The saturation field of the Hubbard model on a chain with triangles, pentagons and four sites per cell

Spin-½ electrons move on an infinite one-dimensional lattice with sites A, B, C and D in each cell. Each cell's bonds, with the far end's cell offset in brackets, are of five types:
  α: A–C, C–A(1)
  β: B–C, C–D
  γ: B–D
  δ: A–A(1)
  ζ: B–D(1)
Coordination numbers are 4 for A and C, and 3 for B and D.

  H = −Σ_bonds t T_ij + Σ_sites U d_i,

with T_ij = Σ_σ (c†_iσ c_jσ + h.c.), n_i = n_i↑ + n_i↓ and d_i = n_i↑ n_i↓. Here t = 1 and U = 4. There is n = 1 electron per site. A field adds −ω times the total Sᶻ. What is the least ω = ω_c at which the state with all spins up is a ground state?

Bounds are rounded outwards (lower ones down, upper ones up), and Lanczos's values of Δ up; a tiny safety margin can shift even round values. Percentages come from the printed bounds.

A lower bound on ω_c. The polarized state cannot hop, and is an eigenstate of H with energy 0 per site. If one flipped spin changes H by Δ, a dilute gas of them wins for ω < −Δ. Apply S⁻_A, summed over the cells R with phase exp(ikR) at k = π. Lanczos's recursion from this state has the diagonal elements 0, 4, 4, 4, 4 and squared couplings 12, 10, 122/15, 9133/915. Two vectors give Δ = 2 − √(4 + 12) ≤ −2.0000, and further ones −2.4494, −2.5621 and −2.6044.
A larger basis has every configuration, up to translation, that H reaches in a few steps from a flip within one site. With 152 of them, the lowest Δ is about −2.405 at k = 0, −2.437 at π/6, −2.484 at π/3, −2.525 at π/2, −2.561 at 2π/3, −2.597 at 5π/6 and −2.616 at π. At k = π the proved bounds are:
steps | configurations | ω_c is at least
1 | 18 | 2.1281
2 | 42 | 2.4963
3 | 66 | 2.5845
4 | 94 | 2.6088
6 | 152 | 2.6158
9 | 248 | 2.6162
Going on to 344 configurations adds nothing at this precision.
The flip can also fall apart. A hole at k = 0 changes H by at most −2.0000, and a distant down electron at k = 0 by at most 0.3543, so ω_c ≥ 1.6457, which is no better.

An upper bound. Spread the terms of one cell of H − ωSᶻ − μ Σ n_i over equivalent places in a cluster operator h, or in several (I, II, …). The whole is then a positive sum of symmetric copies of these, so if all spins up is lowest in each, it is an exact ground state. The table has the least ω for which this was proved, with each type of term's total shared equally and with the shares optimized. In equal sharing, each of several clusters counts once for every symmetric copy that it has per cell. The equivalent sites are B ~ D. Sites are named by position, so B1 is site B of cell 1.
row | sites | bonds | equal weights | optimized | excess over 2.6162 | seconds
(a) | B0 C0 D0; A0 C0 A1; B0 C0 D1 | 2β 1γ; 2α 1δ; 1β 1ζ | 6.059 | 3.481 | 33% | 0.3
(b) | B0 C0 D0; A0 C0 A1; B0 D0 D1 | 2β 1γ; 2α 1δ; 1γ 1ζ | 5.720 | 3.501 | 34% | 0.3
(c) | A0 B0 C0 D0; A0 B0 C0 A1; B0 C0 D0 D1 | 1α 2β 1γ; 2α 1β 1δ; 2β 1γ 1ζ | 5.570 | 3.406 | 30% | 1
(d) | B0 C0 D0 D1; A0 B0 C0 A1 | 2β 1γ 1ζ; 2α 1β 1δ | 4.277 | 3.406 | 30% | 0.3
(e) | A0 B0 C0 D0 A1; B0 C0 A1 C1 D1 | 2α 2β 1γ 1δ; 2α 2β 1ζ | 5.144 | 3.376 | 29% | 0.6
(f) | A0 B0 C0 D0 A1; B0 B1 C1 D1 D2 | 2α 2β 1γ 1δ; 2β 1γ 2ζ | 4.495 | 3.376 | 29% | 0.7
(g) | A0 B0 C0 D0 A1 D1 | 2α 2β 1γ 1δ 1ζ | 3.417 | 3.368 | 29% | 0.7
(h) | A0 B0 C0 D0 A1 C1 D1 | 3α 3β 1γ 1δ 1ζ | 3.742 | 3.328 | 27% | 2
(i) | B0 A1 B1 C1 D1 A2 D2 | 2α 2β 1γ 1δ 2ζ | 3.838 | 3.362 | 29% | 2

Row (e), with sites numbered from 1 as listed, has bonds α 13 35, β 23 34, γ 24, δ 15 in I and α 23 34, β 12 45, ζ 15 in II. At ω = 3.38 and μ = 0.991, take
  h on I = −1.996(T_13 + T_35)/2 − 1.774(T_23 + T_34)/2 − T_24 − T_15 + 4(d_1 + d_5)/2 + 6.521(d_2 + d_4)/2 + 4.009 d_3 − 0.992(n_1 + n_5)/2 − 1.261(n_2 + n_4)/2 − 0.995 n_3 − 3.377(Sᶻ_1 + Sᶻ_5)/2 − 2.805(Sᶻ_2 + Sᶻ_4)/2 − 3.208 Sᶻ_3.
  h on II = −0.004(T_23 + T_34)/2 − 0.226(T_12 + T_45)/2 − T_15 + 1.479(d_1 + d_5)/2 − 0.009(d_2 + d_4)/2 + 0.001 n_3 − 0.721(n_1 + n_5)/2 + 0.004(n_2 + n_4)/2 − 0.003 Sᶻ_3 − 3.955(Sᶻ_1 + Sᶻ_5)/2 − 0.172(Sᶻ_2 + Sᶻ_4)/2.
All spins up has −7.943 and −2.781. With Sᶻ lower by ½, 1, 3/2, … the lowest levels exceed that by about 0.33, 0.002, 0.003, 0.10, 0.04, 1.52, 2.76, 4.42, 7.46, 9.39 on I; 0.0003, 0.001, 0.002, 0.005, 0.04, 0.08, 0.35, 0.48, 2.49, 4.13 on II. So ω_c ≤ 3.38. The table's 3.376 has a separate certificate, not shown, with less rounded coefficients.

Row (h) is best, and equal weights reach only 3.417. Result: 2.6162 ≤ ω_c ≤ 3.328. So no larger complex can lie more than 0.7118 per flip below the best of the trial states. The upper bound comes from row (h), by a separate certificate that is not shown.